Two-electron density-matrix bounds for HMgLi, (4e, 9o)

The model geometry is linear, with these bond lengths in Å: Li–Mg 2.80; Mg–H 1.75. H is the Coulomb Hamiltonian of 4 electrons in the 9 natural orbitals of a ¹A₁ CASSCF/cc-pVTZ solution, with 6 inner orbitals (4 a₁, 1 b₁, 1 b₂) kept full. This finite model is defined by its integrals in double precision, and its lower bounds say nothing about the continuum.

Orbitals (C2v labels; main atomic weights; outer means beyond the valence shells):
1 (a₁): σ(Mg–H); H 1s 70%, Mg 3s 24%
2 (a₁): σ(Li–Mg); Li 2s 45%, Mg 3s 32%
3 (b₁), 4 (b₂): π(Li–Mg); Mg 3p 41%, Li 2p 35%, non-valence 24%
5 (a₁): σ*(Li–Mg, Mg–H); Mg 3s 40%, Li 2s 26%, H 1s 21%
6 (a₁): σ*(Li–Mg); Mg 3p 50%, Li 2s 17%, non-valence 27%
7 (b₁), 8 (b₂): outer H pπ
9 (a₁): partly outer σ

The determinant Φ with occupations |220000000⟩ lies at −207.6131 hartree. E is H's lowest singlet eigenvalue, in millihartree (mEh) from there, and −E will be called the correlation energy. How closely does each positivity condition bound E, and what does it forbid?

Energy bounds are rounded outwards (lower ones down, upper ones up). The gaps and percentages that follow come from the printed numbers, and are rounded down where marked ≥.

⟨H⟩ is linear in the one- and two-electron density matrices (the moments), so its minimum under conditions that every state obeys is a lower bound, here certified in interval arithmetic. The minimizing moments are called the optimum. With annihilators a, occupations n = a†a and their total N, ⟨B†B⟩ ≥ 0 for any linear combination B of monomials aa (D), a†a† (Q) or a†a (G). For aaa (T1) or a†aa (T2), the three-electron terms cancel in ⟨B†B + BB†⟩ ≥ 0. The moments are spin-invariant, and obey the sum rules ⟨X(N − 4)⟩ = ⟨XS_z⟩ = 0 for X = 1 or a†a. So the 4 electrons form 3 singlet and 3 triplet pairs, and the 14 holes 28 and 63. The 570 distinct moments fill blocks of these sizes.
operators | A₁ | A₂ | B₁ | B₂
D, Q, spin 0 | 21 | 4 | 10 | 10
D, Q, spin 1 | 12 | 4 | 10 | 10
G, spin 0 | 33 | 8 | 20 | 20
G, spin 1 | 33 | 8 | 20 | 20
T1, spin 1/2 | 80 | 40 | 60 | 60
T1, spin 3/2 | 20 | 20 | 22 | 22
T2, spin 1/2 | 245 | 120 | 182 | 182
T2, spin 3/2 | 100 | 60 | 82 | 82

H couples Φ by V = 60 mEh to a function with occupations |202000000⟩ that lies Δ = 286 above it, so those two alone reach about Δ/2 − √(V² + Δ²/4) = −12. Full CI (172 ¹A₁ functions) gives a state Ψ with the leading weights |220000000⟩ 0.906, |202000000⟩ 0.026, |200200000⟩ 0.026, |200002000⟩ 0.0083, |020020000⟩ 0.0071, |020000200⟩ 0.0043 and occupations 1.954, 1.854, 0.054, 0.054, 0.032, 0.023, 0.010, 0.010, 0.008. Ψ proves E ≤ −60.1858 and is numerically exact, so a lower bound's gap to that is its own slack. Among cheaper upper bounds, CISD (48 functions) gives −57.6 and CISDT (112 functions) gives −57.7.

In the ladder, Pauli caps each spin orbital at one electron. An eigenvalue is the least value of a condition's mean square over B with coefficients of norm 1, and the last column has those below −10⁻⁵ of the next two conditions, at each optimum.
conditions | E ≥ | gap | gap over −E | seconds | eigenvalues
D | −564 | 503.8142 | 837% | 0.09 | Q −1.0, G −2.0
D+Pauli | −564 | 503.8142 | 837% | 0.09 | Q −1.0, G −2.0
DQ | −90.5 | 30.3142 | 50% | 0.1 | G −0.11, T1 −0.063
DG | −61.302 | 1.1162 | 1.9% | 0.2 | Q −0.011, T1 −0.012
DQG | −61.088 | 0.9022 | 1.5% | 0.2 | T1 −0.0021, T2 −0.011
DQG+T1 | −60.982 | 0.7962 | 1.3% | 0.5 | T2 −0.0073
DQG+T2 | −60.2023 | 0.0165 | 0.027% | 3.5 | –
DQG+T1+T2 | −60.2023 | 0.0165 | 0.027% | 3.9 | –

The D+Pauli optimum violates Q, for example on orbital 2 [σ(Li–Mg)]. For B = a†₂↑a†₂↓, B†B = (1−n₂↑)(1−n₂↓) = 1 − n₂↑ − n₂↓ + n₂↑n₂↓ has the mean 0.071 in Ψ, but −0.780 in that optimum. In all, Q closes 94% of the D+Pauli gap. Imposing this inequality alone gives E ≥ −442, or 26% of the gain from Q.

The DQ optimum violates G, for example on orbitals 1 [σ(Mg–H)], 2 [σ(Li–Mg)], 3 [π(Li–Mg)] and 7 [outer H pπ]. Take B₁ = a†₃↑a₂↑, B₂ = a†₂↓a₃↓ and B₃ = a†₁↑a₇↑.
rounded mean of | Ψ | DQ
B₁†B₁ = n₂↑(1−n₃↑) = n₂↑ − n₂↑n₃↑ | 0.927 | 0.903
B₂†B₂ = (1−n₂↓)n₃↓ = n₃↓ − n₂↓n₃↓ | 0.027 | 0.037
B₃†B₃ = (1−n₁↑)n₇↑ = n₇↑ − n₁↑n₇↑ | 0.005 | 0.013
B₁†B₂ = a†₂↑a₃↑a†₂↓a₃↓ = a†₂↑a†₂↓a₃↓a₃↑ | −0.156 | −0.180
B₁†B₃ = a†₂↑a₃↑a†₁↑a₇↑ = −a†₁↑a†₂↑a₇↑a₃↑ | 0.008 | 0.104
B₂†B₃ = a†₃↓a₂↓a†₁↑a₇↑ = −a†₁↑a†₃↓a₇↑a₂↓ | −0.002 | 0.003
For B = B₁ + 3B₂ − 3B₃, the last column gives ⟨B†B⟩ = 0.903 + 9×0.037 + 9×0.013 − 6×0.180 − 6×0.104 − 18×0.003 = −0.405, against 0.267 in Ψ. In all, G closes 97% of the DQ gap. Imposing this 3×3 block alone gives E ≥ −88.7, or 6.1% of the gain from G. All of G on these 4 orbitals gives E ≥ −82.8, or 26% of that gain.

Q closes 19% of the DG gap. Its eigenvalue −0.011 at that optimum belongs to B = 0.80 a†₁↑a†₁↓ + 0.56 a†₂↑a†₂↓ + 0.10 a†₅↑a†₅↓ + …

T1 closes 12% of the DQG gap. Its eigenvalue −0.0021 at that optimum belongs to B = 0.62 a₄↑a₂↓a₂↑ − 0.46 a₈↑a₂↓a₂↑ + 0.24 a₄↑a₂↓a₁↑ − 0.23 a₅↓a₄↑a₁↑ − 0.22 a₈↑a₅↓a₁↑ + …

The DQG optimum violates T2, for example on orbitals 1 [σ(Mg–H)], 2 [σ(Li–Mg)], 3 [π(Li–Mg)] and 7 [outer H pπ]. Take B₁ = a†₂↓a₇↑a₃↑, B₂ = a†₃↓a₇↑a₂↑ and B₃ = a†₃↓a₃↑a₁↑ (braces are anticommutators).
rounded mean of | Ψ | DQG
{B₁†, B₁} = (1−n₂↓)n₃↑n₇↑ + n₂↓(1−n₃↑)(1−n₇↑) = n₂↓ − n₂↓n₃↑ − n₂↓n₇↑ + n₃↑n₇↑ | 0.9224 | 0.9262
{B₂†, B₂} = n₂↑(1−n₃↓)n₇↑ + (1−n₂↑)n₃↓(1−n₇↑) | 0.0308 | 0.0264
{B₃†, B₃} = n₁↑n₃↑(1−n₃↓) + (1−n₁↑)(1−n₃↑)n₃↓ | 0.0003 | 0.0002
{B₁†, B₂} = −[n₇↑ + (1−n₇↑)]a†₃↑a†₃↓a₂↓a₂↑ = −a†₃↑a†₃↓a₂↓a₂↑ | 0.1564 | 0.1558
{B₁†, B₃} = −[n₃↑ + (1−n₃↑)]a†₃↓a†₇↑a₂↓a₁↑ = −a†₃↓a†₇↑a₂↓a₁↑ | 0.0073 | 0.0108
{B₂†, B₃} = [(1−n₃↓) + n₃↓]a†₂↑a†₇↑a₃↑a₁↑ = a†₂↑a†₇↑a₃↑a₁↑ | 0.0019 | 0.0028
For B = B₁ − 6B₂ + 6B₃, the last column gives ⟨B†B + BB†⟩ = 0.9262 + 36×0.0264 + 36×0.0002 − 12×0.1558 + 12×0.0108 − 72×0.0028 = −0.0578, against 0.1160 in Ψ. In all, T2 closes 98% of the DQG gap. Imposing this 3×3 block alone gives E ≥ −61.081, or 0.8% of the gain from T2. All of T2 on these 4 orbitals gives E ≥ −61.042, or 5.2% of that gain.

T2 closes 98% of the DQG+T1 gap. Its eigenvalue −0.0073 at that optimum belongs to B = 0.54 n₂↓a₂↑ − 0.27 a†₂↓a₂↑a₁↓ − 0.25 n₁↓a₂↑ − 0.25 a†₂↓a₅↑a₁↓ − 0.24 n₁↑a₂↑ + …

The optima's moments, here and above, are uncertified. In this selection, n with no arrow counts both spins.
rounded mean of | Ψ | DQG+T1+T2 | DQG+T1 | DQG | DQ
n₁ | 1.954 | 1.954 | 1.952 | 1.951 | 1.910
n₂ | 1.854 | 1.854 | 1.852 | 1.853 | 1.807
n₃, n₄ | 0.054 | 0.054 | 0.055 | 0.054 | 0.074
n₅ | 0.032 | 0.032 | 0.033 | 0.034 | 0.042
n₆ | 0.023 | 0.023 | 0.024 | 0.024 | 0.033
n₇, n₈ | 0.010 | 0.010 | 0.011 | 0.011 | 0.026
n₉ | 0.008 | 0.008 | 0.009 | 0.009 | 0.008
a†₃↑a†₃↓a₂↓a₂↑ | −0.156 | −0.156 | −0.156 | −0.156 | −0.180
a†₆↑a†₆↓a₂↓a₂↑ | −0.089 | −0.089 | −0.090 | −0.090 | −0.136
a†₅↑a†₅↓a₁↓a₁↑ | −0.086 | −0.086 | −0.088 | −0.089 | −0.117

So −60.2023 ≤ E ≤ −60.1858. CISD provably holds at least 57.6/61.088 ≥ 94.2% of the correlation energy by DQG, and 57.6/60.2023 ≥ 95.6% by DQG+T1+T2.